Critical couplings of the finite-range well r⁴(1 − r), from Birman–Schwinger traces

In the continuum in three dimensions, H = −∇² − g v(r) (ħ = 1, mass ½), with v(r) = r⁴(1 − r) for r < 1 and v = 0 beyond. Bound states with ℓ = 0 appear at couplings g₁ < g₂ < …. Bound the first two from the sums Tₙ = Σⱼ gⱼ⁻ⁿ, then repeat for ℓ = 1 and for ℓ = 2.

Bounds are rounded outwards (lower ones down, upper ones up). Percentages come from the printed numbers.

At zero energy the radial function is f, with f″ + 2f′/r = −g v f and f(0) = 1. It joins 1/r at r = 1 when the Jost function D(g) = f(1) + f′(1) vanishes. In f = Σ(−g)ⁿfₙ, with f₀ = 1, the step from v fₙ to fₙ₊₁ turns r^p into r^(p+2)/((p + 2)(p + 3)). With D = Σ(−g)ⁿdₙ, so that dₙ₊₁ = ∫₀¹ r v fₙ dr:

v f₀ = r⁴ − r⁵
f₁ = r⁶/42 − r⁷/56
d₁ = 1/6 − 1/7 = 1/42 ≈ 0.02380952
v f₁ = r¹⁰/42 − r¹¹/24 + r¹²/56
f₂ = r¹²/6552 − r¹³/4368 + r¹⁴/11760
d₂ = 1/504 − 1/312 + 1/784 = 5/91728 ≈ 0.00005450898
v f₂ = r¹⁶/6552 − 5r¹⁷/13104 + r¹⁸/3185 − r¹⁹/11760
f₃ = r¹⁸/2240784 − r¹⁹/995904 + r²⁰/1337700 − r²¹/5433120
d₃ = 1/117936 − 5/248976 + 1/63700 − 1/246960 = 127/2744960400 ≈ 4.626661×10⁻⁸
d₄ ≈ 2.042613×10⁻¹¹

Decimals are shown rounded, and later steps use unrounded values. D is the determinant Π(1 − g/gⱼ) of a positive kernel, so T₁ = d₁, T₂ = d₁T₁ − 2d₂, and so on by Newton's identities:

T₂ = 1/1764 − 5/45864 = 1/2184 ≈ 0.0004578755
T₃ = 1/91728 − 5/3852576 + 127/914986800 = 283/29047200 ≈ 9.742764×10⁻⁶
T₄ = 283/1219982400 − 5/200333952 + 127/115288336800 − 449/5495410720800 ≈ 2.080321×10⁻⁷

Positivity means Tₙ^(−1/n) < g₁ < Tₙ₋₁/Tₙ. By Bonferroni's inequalities, the first zero of D cut off at order n is a lower bound for odd n and an upper one for even n. A validated node count gives 46.8240142 < g₁ < 46.8240143, and brackets give each printed bound's relative error, from the middle of that interval.

n | Tₙ^(−1/n) | Tₙ₋₁/Tₙ | zero at order n
1 | 42.0 (10%) | none | 42.0 (10%)
2 | 46.733 (0.19%) | 52.0 (11%) | 47.08 (0.55%)
3 | 46.8208 (0.0069%) | 47.00 (0.38%) | 46.8189 (0.011%)
4 | 46.82388 (0.00029%) | 46.8330 (0.019%) | 46.824080 (0.00014%)

Four traces also define a 2×2 Ritz problem, (T₁ − gT₂)(T₃ − gT₄) = (T₂ − gT₃)², or g² − 1485.316g + 67360.77 = 0. Its roots G₁ ≈ 46.8275 and G₂ ≈ 1438.5 give g₁ ≤ 46.8275, 2.6 times closer than T₃/T₄, and g₂ ≤ 1439. Taking G₂⁻⁴ ≈ 2.34×10⁻¹³ out of T₄ gives g₁ ≥ 46.82389, barely above 46.82388. Taking G₁⁻² ≈ 0.000456035 out of T₂ gives g₂ ≥ 737, which is 8.8% below the node count's g₂ ≈ 808.10.

For ℓ = 1, the divisor is (p + 2)(p + 5) and D = f(1) + f′(1)/3:
v f₀ = r⁴ − r⁵
f₁ = r⁶/54 − r⁷/70
d₁ = 1/18 − 1/21 = 1/126 ≈ 0.007936508
v f₁ = r¹⁰/54 − 31r¹¹/945 + r¹²/70
f₂ = r¹²/9720 − 31r¹³/196560 + r¹⁴/16660
d₂ = 1/1944 − 31/36855 + 1/2940 = 83/6191640 ≈ 0.00001340517
d₃ ≈ 9.567213×10⁻⁹, d₄ ≈ 3.745943×10⁻¹²
T₂ = 1/15876 − 83/3095820 = 4/110565 ≈ 0.00003617781
T₃ = 2/6965595 − 83/780146640 + 144649/5039747294400 = 1657/7911691200 ≈ 2.094369×10⁻⁷
T₄ ≈ 1.662198×10⁻⁹ − 4.84970×10⁻¹⁰ + 7.5930×10⁻¹¹ − 1.4984×10⁻¹¹ ≈ 1.238174×10⁻⁹
Then g² − 2417.526g + 379705.4 = 0, so 168.580 ≤ g₁ ≤ 168.86 and, from T₂, 950 ≤ g₂ ≤ 2249.

For ℓ = 2, the divisor is (p + 2)(p + 7) and D = f(1) + f′(1)/5:
v f₀ = r⁴ − r⁵
f₁ = r⁶/66 − r⁷/84
d₁ = 1/30 − 1/35 = 1/210 ≈ 0.004761905
v f₁ = r¹⁰/66 − 25r¹¹/924 + r¹²/84
f₂ = r¹²/13464 − 25r¹³/216216 + r¹⁴/22344
d₂ = 1/3960 − 5/12012 + 1/5880 = 2/315315 ≈ 6.342863×10⁻⁶
d₃ = 1997/513307594800, d₄ ≈ 1.364409×10⁻¹²
T₂ = 1/44100 − 4/315315 = 1/100100 ≈ 9.990010×10⁻⁶
T₃ = 1/21021000 − 1/33108075 + 1997/171102531600 = 13/447678000 ≈ 2.903873×10⁻⁸
T₄ ≈ 1.38279661×10⁻¹⁰ − 6.3365270×10⁻¹¹ + 1.8525975×10⁻¹¹ − 5.457634×10⁻¹² ≈ 8.798273×10⁻¹¹
Then g² − 3609.692g + 1077835 = 0, so 326.52 ≤ g₁ ≤ 328.5 and, from T₂, 1176 ≤ g₂ ≤ 3282.

In these two cases node counts give g₁ ≈ 168.603 and 326.74, and g₂ ≈ 1103.8 and 1433.6, so g₂/g₁ goes from 17.3 to 6.55 and 4.39. Bargmann's 1/T₁ now falls short of g₁ by 25% and 36%, and T₂^(−1/2) by 1.4% and 3.2%. Since 328.5 < 737, the first ℓ = 2 level binds before the second ℓ = 0 level.